Searching for the best lower bound from a fixed number of operators: 6 electrons in 5 orbitals of oxamide with its C2–C4 bond stretched to 3.10 Å

Oxamide (C₂H₄N₂O₂, SMILES NC(=O)C(N)=O, with its heavy atoms numbered from the left), with its C2–C4 bond stretched from 1.54 to 3.10 Å. It lies in the xy plane. Bond lengths in Å: N1–C2 1.34; C2–O3 1.22. We keep 6 electrons in 5 localized RHF/6-31G* orbitals, and freeze the other 40. Filled in the mean field: 1 = σ(C2–O3), 2 = πz(C2–O3), 3 = p(O3). Empty: 4 = πz*(N1–C2–O3), 5 = σ*(C2–O3).

Let a_p and b_p remove an up and a down electron from orbital p, and E_pq = a_p†a_q + b_p†b_q. Then H = Σ h_pq E_pq + ½ Σ (pq|rs) (E_pq E_rs − δ_qr E_ps) is defined by these rounded integrals, with h_pq = h_qp and (pq|rs) = (qp|rs) = (rs|pq). Any others are set to zero. That can drop small repulsion integrals, apart from their mean field, which we add to h. With that and the rounding, this H is only a model of the active space. Energies are in millihartree.
h11 = −4585, h22 = −3571, h33 = −3534, h44 = −2478, h55 = −2771, h13 = 88, h15 = 497, h24 = −447, h35 = −73
(11|11) = 907, (11|22) = 659, (11|33) = 645, (11|44) = 538, (11|55) = 760, (22|22) = 647, (22|33) = 592, (22|44) = 476, (22|55) = 591, (33|33) = 661, (33|44) = 428, (33|55) = 577, (44|44) = 534, (44|55) = 536, (55|55) = 704
(12|12) = 82, (13|13) = 76, (14|14) = 24, (15|15) = 166, (23|23) = 29, (24|24) = 116, (25|25) = 33, (34|34) = 9, (35|35) = 34, (45|45) = 39
(11|13) = −18, (11|15) = −84, (11|24) = 55, (11|35) = 9, (22|13) = −11, (22|15) = −103, (22|24) = 115, (22|35) = 16, (33|13) = −12, (33|15) = −125, (33|24) = 117, (33|35) = 23, (44|13) = −10, (44|15) = 29, (44|24) = −33, (44|35) = −4, (55|13) = −25, (55|15) = −48, (55|24) = 32, (55|35) = 6
(12|25) = −16, (12|45) = −46, (13|35) = −25, (14|25) = −25, (14|45) = 13, (15|24) = −106, (15|35) = −20, (23|34) = 12, (23|45) = 2, (24|35) = 16, (25|45) = −2

E₀ is the lowest energy of this finite-basis H for 6 electrons with total spin 0. ⟨H⟩ is linear in the moments γ_pq = ⟨E_pq⟩ and Γ(pq|rs) = ⟨E_pq E_rs⟩ − δ_qr γ_ps, the spin-free one- and two-electron reduced density matrices (RDMs). As H is real, we can take the state to be real, with γ_pq = γ_qp and Γ(pq|rs) = Γ(rs|pq) = Γ(qp|sr). Minimizing ⟨H⟩ over all values of the moments that meet a chosen set of necessary conditions is a semidefinite program, and gives a lower bound (the variational 2-RDM method, or bootstrap).

Our operators are the excitations E_pq, the triplet excitations M_pq = √6 b_p†a_q, the singlet pairs S_pq = b_q a_p + b_p a_q, the triplet pairs T_pq = √6 a_q a_p, the hole pairs S† and T†, and c_p = √2 a_p and c†. The square roots only clear fractions. Averaging a state over all directions of its spin leaves γ and Γ unchanged, so we always do so, for trial states too. Then γ and Γ determine the averages of our operators' products, through ⟨a_p†a_q⟩ = γ_pq/2, ⟨a_p†b_r†b_s a_q⟩ = [2Γ(pq|rs) + Γ(ps|rq)]/6 and ⟨a_p†a_r†a_s a_q⟩ = [Γ(pq|rs) − Γ(ps|rq)]/6, and the same with a and b exchanged.

The N-representability conditions that we impose are:
- Sum rules, two for the number of electrons and one for the total spin: Σ γ_pp = 6, Σ_r Γ(pq|rr) = 5γ_pq and Σ_r Γ(pr|rq) = −γ_pq.
- The square O†O has ⟨O†O⟩ ≥ 0 for every real combination O of the operators in a chosen basis, so that their moment matrix ⟨A†B⟩ is positive semidefinite. It has a block for each type of operator, and the constant 1 counts as type E. Complete blocks give the P (S, T), Q (S†, T†) and G (E, M) conditions.

For a cubic operator O, the three-body terms cancel in the anticommutator {O†, O} = O†O + OO†, which we take as its square. So ⟨{O†, O}⟩ ≥ 0 is one more condition on the same moments (Erdahl). Cubic operators in the basis get blocks of their own, with entries ⟨{A†, B}⟩. The blocks Ec and Ma hold the products E_pq c_r (spin 1/2) and M_pq a_r (spin 3/2), and if complete they give the T2 condition. Sc and Ta hold S_pq c_r (spin 1/2) and T_pq a_r (spin 3/2), and give T1. Not all are independent, as S_pq c_r + S_qr c_p + S_rp c_q = 0.

This H is small enough to diagonalize, so we do that first. To make a trial state, we take the main kets of the exact lowest state, and optimize and round their amplitudes. This trial state, which we don't normalize, gives an upper bound. In its kets, pq creates the singlet pair a_p†b_q† + a_q†b_p†, and pp creates a_p†b_p†.
ψ = 1000|11 22 33⟩ − 108|11 33 44⟩ − 49|22 33 55⟩ − 41|11 24 33⟩ + 30|15 24 33⟩ − 17|11 33 55⟩ − 17|12 33 45⟩ − 16|11 22 55⟩ + 10|15 33 44⟩ − 9|11 24 35⟩ − 8|22 33 44⟩ + 8|33 44 55⟩ − 7|13 22 55⟩ − 5|11 22 44⟩ − 3|11 35 44⟩ − |11 24 55⟩ + |11 44 55⟩ + |13 44 55⟩ − |24 33 55⟩
Its energy is U ≈ −13993.516, and its correlation energy, counted from its first ket, is 39. The orbitals hold 1.99, 1.97, 2.00, 0.03 and 0.01 electrons. By the gap we mean U minus the lower bound, and by a gain or loss a rise or fall of the lower bound. We also use E₀ to judge our progress and decide when to stop.

We start with every linear and quadratic operator in the basis. The bound is then −13994.306.

We may add 7 operators, and want the smallest gap. We first choose them greedily. At each step we look for single operators or small groups that would rule out the current minimizer, and shortlist them, mainly by cheap estimates that use ψ. We try each candidate by solving again, and keep the one that raises the bound most per operator. Those that we show or work through are picked afterwards: the winner, and a sample that favours large gains and violations. Choices are made before rounding, and ties or very near ties are broken arbitrarily. Gains, losses and computed bounds follow from the rounded gaps, so a very small gain or loss shows as zero. Moments, matrix entries, weights and other diagnostics are each rounded from unrounded values, so they can disagree in the last digits, or show as zero when small. Numbers are computed in floating point unless they are called proved. Proved bounds are rounded outwards, and the windows between them come from the printed numbers, as do percentages. By the minimizer we mean the optimal moments, taken near their analytic centre if they aren't unique.

The dual solution is a certificate: it writes ⟨H⟩ as the bound plus nonnegative terms, such as weighted squares. A term's slack is its value in ψ, so the slacks add up to the gap and show where the bound, or ψ, falls short. In a tight certificate, an operator's square can therefore have a large weight only if the operator nearly annihilates ψ. A certificate's split into squares isn't unique, so squares that we quote in different places can come from different splits. If a square averages to −v at the minimizer, forcing it up to zero should raise the bound by about kv²/2, where k is its stiffness. A new operator often gains more than that, since it allows other squares too. One extra solve gives the stiffness of every square: 1/k = gᵀ(∇²Φ)⁻¹g, where g is the gradient of that average with respect to the independent moments, and Φ = −μ Σ log det is the interior-point solver's barrier, summed over the blocks and scalar inequalities, at the central path's point with μ = gap/200.

Step 1. The gap is 0.790. We try 25 candidates, and show 11.
Slack in each block or other part of the certificate, leaving out any that rounds to zero: E 0.60, M 0.06, S 0.03, S† 0.05, T† 0.05.
(a) The minimizer has γ15 = −0.0106 (−0.0083 in ψ; coefficient 994 in ⟨H⟩, counting every term with this moment) and Γ(44|55) = 0.0097 (0.0076 in ψ). For A = E52c4, B = E54c4 and C = E12c4,
⟨{A†, A}⟩ = 2γ55 + Γ(22|44) + 2Γ(25|52) − Γ(44|55) = 0.0037
⟨{A†, B}⟩ = Γ(24|44) + Γ(25|54) = 0.0102, ⟨{B†, B}⟩ = γ55 + Γ(44|44) − Γ(44|55) = 0.0296
⟨{A†, C}⟩ = 2γ15 + 2Γ(12|25) − Γ(15|44) = 0.0028, ⟨{B†, C}⟩ = Γ(12|45) = 0.0209, ⟨{C†, C}⟩ = 2γ11 − Γ(11|44) + 2Γ(12|21) + Γ(22|44) = 0.021
So O = A − 0.6B + 0.5C has ⟨{O†, O}⟩ = −0.0024, against 0.0030 in ψ.
Adding E12c4, E52c4 and E54c4 would give the enlarged matrix the lowest eigenvalue −0.0016, whose eigenvector's square has stiffness 21000, which suggests a gain of 0.027. They gain 0.040, though none of them helps alone.
(b) The minimizer has Γ(44|44) = 0.0257 (0.0235 in ψ) and Γ(24|44) = 0.0123 (0.0102 in ψ; coefficient −66 in ⟨H⟩). For A = M44a5, B = M12a4, C = M41a4 and D = M42a5,
⟨{A†, A}⟩ = 3γ44 − 3Γ(44|44) − Γ(44|55) − 2Γ(45|54) = 0.0205
⟨{A†, B}⟩ = Γ(12|54) + 2Γ(14|52) = 0.0041, ⟨{B†, B}⟩ = 3γ11 − 2Γ(11|22) − 2Γ(11|44) − Γ(12|21) − Γ(14|41) + Γ(22|44) − Γ(24|42) = 0.000
⟨{A†, C}⟩ = 2Γ(14|45) + Γ(15|44) = −0.0029, ⟨{B†, C}⟩ = −3Γ(12|14) = −0.0007, ⟨{C†, C}⟩ = 3γ44 − Γ(11|44) − 2Γ(14|41) − 3Γ(44|44) = 0.036
⟨{A†, D}⟩ = −3Γ(24|44) + Γ(24|55) − Γ(25|54) = −0.0330, ⟨{B†, D}⟩ = −3Γ(14|54) = −0.0008, ⟨{C†, D}⟩ = Γ(12|45) − Γ(15|42) = 0.0456, ⟨{D†, D}⟩ = 3γ44 − 2Γ(22|44) + Γ(22|55) − Γ(24|42) − Γ(25|52) − 2Γ(44|55) − Γ(45|54) = 0.089
So O = A − 0.9B − 0.7C + 0.7D has ⟨{O†, O}⟩ = −0.012, against 0.0027 in ψ.
Adding M12a4, M41a4, M42a5 and M44a5 would give eigenvalue −0.0044 and stiffness 8100, so we expect 0.078. They gain 0.072.
Gains from other candidates: M12a5, M21a5, M23a5 and M54a5 → 0.047; M21a2, M21a4 and M22a5 → 0.052; M21a2, M21a4, M22a5 and M51a5 → 0.066; M21a5, M23a5 and M54a5 → 0.036; M21a5 and M51a2 → 0.019; M21a5 and M54a5 → 0.018; M24a5 and M52a4 → 0.012; S11c5, S24c1, S24c5 and S44c1 → 0.055; S24c1, S44c1 and S45c2 → 0.026.
We keep M12a4, M41a4, M42a5 and M44a5. Since M42a5 takes an electron from the nearly empty σ*(C2–O3), and its adjoint takes an electron from the nearly empty πz*(N1–C2–O3), both nearly annihilate ψ, and its square averages to only 0.085 there. The new certificate has M42a5 in the square of M12a4 − 0.8 M44a5 − 0.55 M42a5 + 0.54 M41a4, with weight 16, and its cross terms with M42a5 supply −42 of the coefficient −66 of Γ(24|44) in ⟨H⟩.

Step 2. The gap is 0.718. We try 26 candidates, and show 10.
The minimizer has Γ(14|41) = −0.0356 (−0.0329 in ψ; coefficient 24 in ⟨H⟩) and Γ(33|44) = 0.0704 (0.0669 in ψ). For A = M42a4, B = M11a2 and C = M32a3,
⟨{A†, A}⟩ = 3γ44 − Γ(22|44) − 2Γ(24|42) − 3Γ(44|44) = 0.0059
⟨{A†, B}⟩ = Γ(11|44) + 2Γ(14|41) = −0.0074, ⟨{B†, B}⟩ = 3γ11 − 3Γ(11|11) − Γ(11|22) − 2Γ(12|21) = 0.0089
⟨{A†, C}⟩ = −Γ(33|44) − 2Γ(34|43) = −0.0022, ⟨{B†, C}⟩ = Γ(11|33) + 2Γ(13|31) = −0.0006, ⟨{C†, C}⟩ = 3γ33 − Γ(22|33) − 2Γ(23|32) − 3Γ(33|33) = 0.0022
So O = A + 0.8B + 0.8C has ⟨{O†, O}⟩ = −0.0031, against 0.0023 in ψ.
Adding M11a2, M32a3 and M42a4 would give eigenvalue −0.0015 and stiffness 26000, so we expect 0.029. They gain 0.036, though none of them helps alone.
Other candidates:
add | lowest eigenvector of the enlarged matrix | eigenvalue −v | eigenvector's square in ψ | k | kv²/2 | gain
M11a3, M51a5 | 0.8 M51a5 + 0.4 M42a5 + 0.4 M44a5 − 0.2 M12a4 + … | −0.0010 | 0.00066 | 36000 | 0.018 | 0.022
M11a5 | 0.7 M11a5 − 0.6 M44a5 − 0.3 M42a5 + 0.2 M41a4 + … | −0.00060 | 0.0010 | 15000 | 0.003 | 0.004
M22a3 | 0.6 M12a4 − 0.6 M44a5 − 0.4 M42a5 − 0.1 M22a3 + … | −0.00044 | 0.00056 | 120000 | 0.012 | 0.014
M31a5 | 0.6 M12a4 − 0.5 M44a5 − 0.4 M42a5 − 0.1 M31a5 + … | −0.000083 | 0.00067 | 220000 | 0.001 | 0.003
M33a5 | 0.5 M44a5 − 0.5 M12a4 + 0.5 M33a5 + 0.4 M42a5 + … | −0.00054 | 0.00075 | 120000 | 0.017 | 0.023
M41a2 | 0.6 M12a4 − 0.5 M44a5 + 0.5 M41a4 + 0.01 M41a2 + … | −0.00020 | 0.00067 | 140000 | 0.003 | 0.006
M52a4 | 0.6 M52a4 − 0.5 M12a4 + 0.5 M44a5 + 0.4 M42a5 + … | −0.00037 | 0.00044 | 34000 | 0.002 | 0.005
S14c2, S44c1, S45c2 | 0.9 S14c2 − 0.4 S45c2 + 0.3 S44c1 | −0.00087 | 0.00044 | 24000 | 0.009 | 0.011
S15c4, S45c1 | 0.8 S45c1 + 0.7 S15c4 | −0.00019 | 0.00027 | 130000 | 0.002 | 0.004
We keep M33a5, which takes two electrons from p(O3) and σ*(C2–O3) and puts one into p(O3).

Step 3. The gap is 0.695. We try 42 candidates, and show 11.
Terms with most slack, taking at most one from each block: the square of E15 − 0.56 E24 + 0.18 E44 − 0.19 + … with weight 446 has 0.21; the square of T15† − 0.67 T24† − 0.09 T35† + … with weight 185 has 0.05.
(a) The minimizer has Γ(14|41) = −0.0355 (−0.0329 in ψ; coefficient 24 in ⟨H⟩) and Γ(44|44) = 0.0252 (0.0235 in ψ). For A = M42a4 and B = M11a2,
⟨{A†, A}⟩ = 3γ44 − Γ(22|44) − 2Γ(24|42) − 3Γ(44|44) = 0.0053
⟨{A†, B}⟩ = Γ(11|44) + 2Γ(14|41) = −0.00740, ⟨{B†, B}⟩ = 3γ11 − 3Γ(11|11) − Γ(11|22) − 2Γ(12|21) = 0.0090
So O = A + 0.8B has ⟨{O†, O}⟩ = −0.00078, against 0.0011 in ψ.
Adding M11a2 and M42a4 would give eigenvalue −0.00050 and stiffness 13000, so we expect 0.002. They gain 0.002, though neither helps alone.
(b) The minimizer has Γ(14|41) = −0.0355 (−0.0329 in ψ; coefficient 24 in ⟨H⟩) and γ44 = 0.0359 (0.0337 in ψ). For A = S45c1 and B = S15c4,
⟨{A†, A}⟩ = 4 − 2γ11 − 2γ44 − 2γ55 + Γ(11|44) + Γ(11|55) + 2Γ(44|55) + 2Γ(45|54) = 0.01838
⟨{A†, B}⟩ = −2 + γ11 + γ44 + γ55 − Γ(11|55) + Γ(14|41) − Γ(15|51) − Γ(44|55) − Γ(45|54) = −0.02134, ⟨{B†, B}⟩ = 4 − 2γ11 − 2γ44 − 2γ55 + Γ(11|44) + 2Γ(11|55) + 2Γ(15|51) + Γ(44|55) = 0.02425
So O = A + 0.9B has ⟨{O†, O}⟩ = −0.00039, against 0.00056 in ψ.
Adding S15c4 and S45c1 would give eigenvalue −0.00022 and stiffness 150000, so we expect 0.004. They gain 0.004, though neither helps alone.
(c) The minimizer has Γ(14|41) = −0.0355 (−0.0329 in ψ; coefficient 24 in ⟨H⟩) and Γ(33|44) = 0.0702 (0.0669 in ψ). For A = M11a5, B = M33a5, C = M44a5 and D = M42a5,
⟨{A†, A}⟩ = 3γ11 − 3Γ(11|11) − Γ(11|55) − 2Γ(15|51) = 0.0040
⟨{A†, B}⟩ = −Γ(11|33) − 2Γ(13|31) = 0.0005, ⟨{B†, B}⟩ = 3γ33 − 3Γ(33|33) − Γ(33|55) − 2Γ(35|53) = 0.0013
⟨{A†, C}⟩ = −Γ(11|44) − 2Γ(14|41) = 0.0074, ⟨{B†, C}⟩ = −Γ(33|44) − 2Γ(34|43) = −0.0017, ⟨{C†, C}⟩ = 3γ44 − 3Γ(44|44) − Γ(44|55) − 2Γ(45|54) = 0.0210
⟨{A†, D}⟩ = −Γ(11|24) − 2Γ(12|41) = −0.0012, ⟨{B†, D}⟩ = −2Γ(23|34) − Γ(24|33) = 0.0005, ⟨{C†, D}⟩ = −3Γ(24|44) + Γ(24|55) − Γ(25|54) = −0.0302, ⟨{D†, D}⟩ = 3γ44 − 2Γ(22|44) + Γ(22|55) − Γ(24|42) − Γ(25|52) − 2Γ(44|55) − Γ(45|54) = 0.090
So O = A − 0.7B − 0.7C − 0.2D has ⟨{O†, O}⟩ = −0.0020, against 0.0024 in ψ.
Adding M11a5 would give eigenvalue −0.0011 and stiffness 25000, so we expect 0.015. It gains 0.020.
Gains from other candidates: M22a5 → 0.020; M23a4 → 0.019; M24a5 → 0.003; M43a4 → 0.014; S14c3 and S14c5 → 0.000; S14c5 and S15c2 → 0.000; S14c5 and S25c1 → 0.000; S14c5 and S45c1 → 0.004.
We keep M11a5, which takes two electrons from σ(C2–O3) and σ*(C2–O3) and puts one into σ(C2–O3). The new certificate has M11a5 in the square of M33a5 − 0.93 M11a5 + 0.71 M44a5 + 0.3 M42a5 + …, with weight 15, and its cross terms with M11a5 supply 56 of the coefficient 76 of Γ(13|31) in ⟨H⟩.

Step 4. The gap is 0.675. We try 17 candidates, and show 8.
The minimizer has Γ(11|44) = 0.0632 (0.0599 in ψ). For A = M11a5, B = M12a4 and C = M21a4,
⟨{A†, A}⟩ = 3γ11 − 3Γ(11|11) − Γ(11|55) − 2Γ(15|51) = 0.00437
⟨{A†, B}⟩ = Γ(12|54) − Γ(14|52) = 0.00210, ⟨{B†, B}⟩ = 3γ11 − 2Γ(11|22) − 2Γ(11|44) − Γ(12|21) − Γ(14|41) + Γ(22|44) − Γ(24|42) = 0.00133
⟨{A†, C}⟩ = −2Γ(12|45) − Γ(15|42) = −0.01845, ⟨{B†, C}⟩ = −3Γ(12|12) = −0.00649, ⟨{C†, C}⟩ = 3γ22 − 2Γ(11|22) + Γ(11|44) − Γ(12|21) − Γ(14|41) − 2Γ(22|44) − Γ(24|42) = 0.0875
So O = A − 0.8B + 0.15C has ⟨{O†, O}⟩ = −0.00015, against 0.00059 in ψ.
Adding M21a4 would give eigenvalue −0.00022 and stiffness 100000, so we expect 0.002. It gains 0.005.
Other candidates:
add | eigenvector | −v | in ψ | k | kv²/2 | gain
M13a5 | 0.6 M33a5 − 0.6 M11a5 + 0.4 M44a5 + 0.2 M13a5 + … | −0.00061 | 0.00037 | 190000 | 0.035 | 0.036
M22a3 | 0.6 M12a4 − 0.5 M44a5 − 0.4 M33a5 − 0.1 M22a3 + … | −0.00039 | 0.00044 | 100000 | 0.008 | 0.013
M23a4 | 0.6 M44a5 − 0.5 M12a4 + 0.5 M33a5 − 0.08 M23a4 + … | −0.00050 | 0.00054 | 200000 | 0.025 | 0.029
M31a3 | 0.6 M33a5 + 0.5 M44a5 − 0.4 M11a5 − 0.2 M31a3 + … | −0.00010 | 0.00090 | 450000 | 0.002 | 0.005
M51a3 | 0.7 M33a5 − 0.6 M11a5 + 0.4 M44a5 − 0.009 M51a3 + … | −0.00050 | 0.00036 | 210000 | 0.026 | 0.024
M51a5 | 0.5 M33a5 + 0.5 M51a5 − 0.5 M11a5 + 0.4 M44a5 + … | −0.00028 | 0.00091 | 96000 | 0.004 | 0.008
M52a4 | 0.6 M12a4 − 0.5 M52a4 − 0.4 M44a5 − 0.3 M42a5 + … | −0.00017 | 0.00028 | 53000 | 0.001 | 0.002
We keep M13a5, which takes two electrons from p(O3) and σ*(C2–O3) and puts one into σ(C2–O3). Since M13a5 puts an electron into the nearly full σ(C2–O3), and its adjoint puts an electron into the nearly full p(O3), both nearly annihilate ψ, and its square averages to only 0.016 there. The new certificate has M13a5 in the square of M33a5 + 0.67 M44a5 − 0.52 M12a4 − 0.48 M11a5 + 0.2 M13a5 + …, with weight 50, and its cross terms with M13a5 supply −49 of the coefficient −50 of Γ(13|55) in ⟨H⟩.

With 7 operators added, the bound is −13994.155 and the gap is 0.639.

Later choices can make earlier ones redundant, so we next try swaps. We take out each of the added operators in turn, try up to 20 likely others in its place, and list the best of them. For up to seven rounds we make the best swap, unless it gains very little. After the first round, a table may show only the best swap and a random sample of the others.

Swap 1. The gap is 0.639.
take out | gap without it | put in | gap then
M11a5 | 0.682 | M22a5 | 0.639
M12a4 | 0.715 | M41a2 | 0.702
M13a5 | 0.675 | M23a4 | 0.646
M33a5 | 0.709 | M22a5 | 0.639
M41a4 | 0.720 | M21a2 | 0.649
M42a5 | 0.767 | M24a5 | 0.629
M44a5 | 0.760 | M22a5 | 0.639
Without M42a5, the minimizer has Γ(11|44) = 0.0633 (0.0599 in ψ) and Γ(44|44) = 0.0257 (0.0235 in ψ). For A = M12a4, B = M44a5, C = M41a4 and D = M24a5,
⟨{A†, A}⟩ = 3γ11 − 2Γ(11|22) − 2Γ(11|44) − Γ(12|21) − Γ(14|41) + Γ(22|44) − Γ(24|42) = 0.0010
⟨{A†, B}⟩ = Γ(12|54) + 2Γ(14|52) = 0.0041, ⟨{B†, B}⟩ = 3γ44 − 3Γ(44|44) − Γ(44|55) − 2Γ(45|54) = 0.0209
⟨{A†, C}⟩ = −3Γ(12|14) = −0.0003, ⟨{B†, C}⟩ = 2Γ(14|45) + Γ(15|44) = −0.0028, ⟨{C†, C}⟩ = 3γ44 − Γ(11|44) − 2Γ(14|41) − 3Γ(44|44) = 0.037
⟨{A†, D}⟩ = 3Γ(12|52) = −0.001, ⟨{B†, D}⟩ = 3γ24 − 3Γ(24|44) − 2Γ(24|55) − Γ(25|54) = −0.256, ⟨{C†, D}⟩ = Γ(14|25) + 2Γ(15|24) = 0.289, ⟨{D†, D}⟩ = 3γ22 − 2Γ(22|44) − 2Γ(22|55) − Γ(24|42) − Γ(25|52) + Γ(44|55) − Γ(45|54) = 5.85
So O = A − 0.6B + 0.2C − 0.04D has ⟨{O†, O}⟩ = −0.0018, against 0.0010 in ψ.
We swap M42a5 for M24a5.

Swap 2. The gap is 0.629.
take out | gap without it | put in | gap then
M11a5 | 0.734 | M22a5 | 0.629
M12a4 | 0.744 | M42a5 | 0.709
M13a5 | 0.688 | M23a4 | 0.637
M33a5 | 0.732 | M22a5 | 0.629
M41a4 | 0.671 | M21a4 | 0.617
M44a5 | 0.766 | M22a5 | 0.629
Without M41a4, the minimizer has Γ(44|44) = 0.0253 (0.0235 in ψ) and Γ(11|44) = 0.0627 (0.0599 in ψ). For A = M44a5, B = M12a4, C = M21a4 and D = M24a5,
⟨{A†, A}⟩ = 3γ44 − 3Γ(44|44) − Γ(44|55) − 2Γ(45|54) = 0.02071
⟨{A†, B}⟩ = Γ(12|54) + 2Γ(14|52) = 0.00322, ⟨{B†, B}⟩ = 3γ11 − 2Γ(11|22) − 2Γ(11|44) − Γ(12|21) − Γ(14|41) + Γ(22|44) − Γ(24|42) = 0.00114
⟨{A†, C}⟩ = Γ(12|45) + 2Γ(15|42) = −0.0282, ⟨{B†, C}⟩ = −3Γ(12|12) = −0.0057, ⟨{C†, C}⟩ = 3γ22 − 2Γ(11|22) + Γ(11|44) − Γ(12|21) − Γ(14|41) − 2Γ(22|44) − Γ(24|42) = 0.0870
⟨{A†, D}⟩ = 3γ24 − 3Γ(24|44) − 2Γ(24|55) − Γ(25|54) = −0.2532, ⟨{B†, D}⟩ = 3Γ(12|52) = −0.001, ⟨{C†, D}⟩ = Γ(12|25) + Γ(14|45) + 2Γ(15|22) − Γ(15|44) = −0.002, ⟨{D†, D}⟩ = 3γ22 − 2Γ(22|44) − 2Γ(22|55) − Γ(24|42) − Γ(25|52) + Γ(44|55) − Γ(45|54) = 5.85
So O = A − 0.9B + 0.3C + 0.04D has ⟨{O†, O}⟩ = −0.0010, against 0.0014 in ψ.
We swap M41a4 for M21a4.

Swap 3. The gap is 0.617.
take out | gap without it | put in | gap then
M11a5 | 0.647 | M23a4 | 0.585
M12a4 | 0.726 | M41a2 | 0.649
M13a5 | 0.684 | M23a4 | 0.579
M21a4 | 0.671 | M21a2 | 0.623
M33a5 | 0.737 | M22a5 | 0.617
We swap M13a5 for M23a4.

Swap 4. The gap is 0.579.
take out | gap without it | put in | gap then
M11a5 | 0.591 | M41a2 | 0.547
M12a4 | 0.724 | M41a2 | 0.621
M21a4 | 0.685 | M21a2 | 0.630
M33a5 | 0.732 | M22a5 | 0.579
M44a5 | 0.773 | M22a5 | 0.579
We swap M11a5 for M41a2.

Swap 5. The gap is 0.547.
Slack by part: E 0.33, M 0.02, S 0.04, S† 0.06, T† 0.06, Ma 0.04.
take out | gap without it | put in | gap then
M12a4 | 0.625 | M21a2 | 0.604
M21a4 | 0.732 | M11a5 | 0.652
M23a4 | 0.657 | M42a3 | 0.568
M24a5 | 0.777 | M42a5 | 0.689
M33a5 | 0.740 | M22a5 | 0.662
M41a2 | 0.591 | M52a4 | 0.575
M44a5 | 0.781 | M22a5 | 0.718
These swaps would gain very little, if anything, so we stop.

A greedy search favours the blocks that it has already opened. So for each block that lacks more than 5 operators at the start, we also try filling it first, and using the others only once it stops gaining. In both stages we undo any last steps that gain little per operator. These are the operators picked, with the gap after each:
Block Ec first: E12c4, E52c4 and E54c4 → 0.750; E25c4 → 0.723; E32c2 → 0.711.
Block Ma first: we end with the same operators as the greedy search.
Block Sc first: S11c5, S14c2, S24c1, S24c5 and S44c1 → 0.709; S13c5 → 0.671; S33c5 → 0.645.
Block Ta first: we find no operator or small group in it that is worth adding.
We also try a beam search, with a tighter shortlist. It extends each basis by only its most promising candidates, and keeps the best four such bases of each size, counting those with equal gaps as one. It picks these, with the gap after each: M11a4 and M21a5 → 0.774; M22a4 → 0.748; M42a4 → 0.724; M12a5 → 0.689; M11a2 → 0.641; M41a3 → 0.589.

We can also work downwards, by completing blocks and then repeatedly dropping the new operators that the certificate needs least, until few enough are left:
blocks completed | new operators | gap with them all | left after pruning | gap
Ec | 125 | 0.021 | E15c1, E22c5, E25c2, E41c2, E42c1, E44c5, E45c4 | 0.790
Ma | 50 | 0.244 | M12a5, M14a5, M21a5, M22a4, M51a2, M51a4, M52a5 | 0.753
Sc | 50 | 0.271 | S11c5, S22c1, S22c5, S24c1, S33c1, S33c5, S55c1 | 0.704
We also try completing block Ta, but even that doesn't beat the greedy choice, so we don't prune it.

The best choice that we kept is M12a4, M21a4, M23a4, M24a5, M33a5, M41a2 and M44a5, with a gap of 0.547 against the greedy 0.639. It has 3 operators in common with the greedy choice.

Completing every cubic block would leave a gap of 0.020.

The sum-of-squares certificate for the conditions that we chose, rounded to rational numbers and verified in exact arithmetic, proves E₀ ≥ −13994.064. These are some of its main squares:
weight | operator | slack
691 | E15 − 0.29 E24 + 0.15 E31 + 0.15 E44 + … | 0.17
165 | S11† − 0.32 S35† + 0.18 S33† − 0.12 S15† + … | 0.02
156 | E12 − 0.67 E54 + 0.51 E45 − 0.34 E21 + … | 0.03
108 | S55 + 0.34 S44 + 0.05 S11 + 0.05 S22 + … | 0.03
74 | M24 + 0.62 M44 + 0.54 M55 + 0.43 M11 + … | 0.02
96 | M44a5 + 0.9 M33a5 − 0.62 M12a4 + 0.39 M21a4 + … | 0.03
To see why S55 and S11 go together, note that S55|22 33 55⟩ = S11|11 22 33⟩. These kets have amplitudes −49 and 1000 in ψ, so they cancel in S55 + 0.049 S11. Its square averages to 0.0026 in ψ, against 0.012 for S55 alone.

With the trial state, we have proved −13994.064 ≤ E₀ ≤ −13993.516, a window of 0.548, or 1.4% of ψ's correlation energy. Our earlier diagonalization gave E₀ ≈ −13993.534, so the lower bound is off by 0.530 and the upper by 0.018.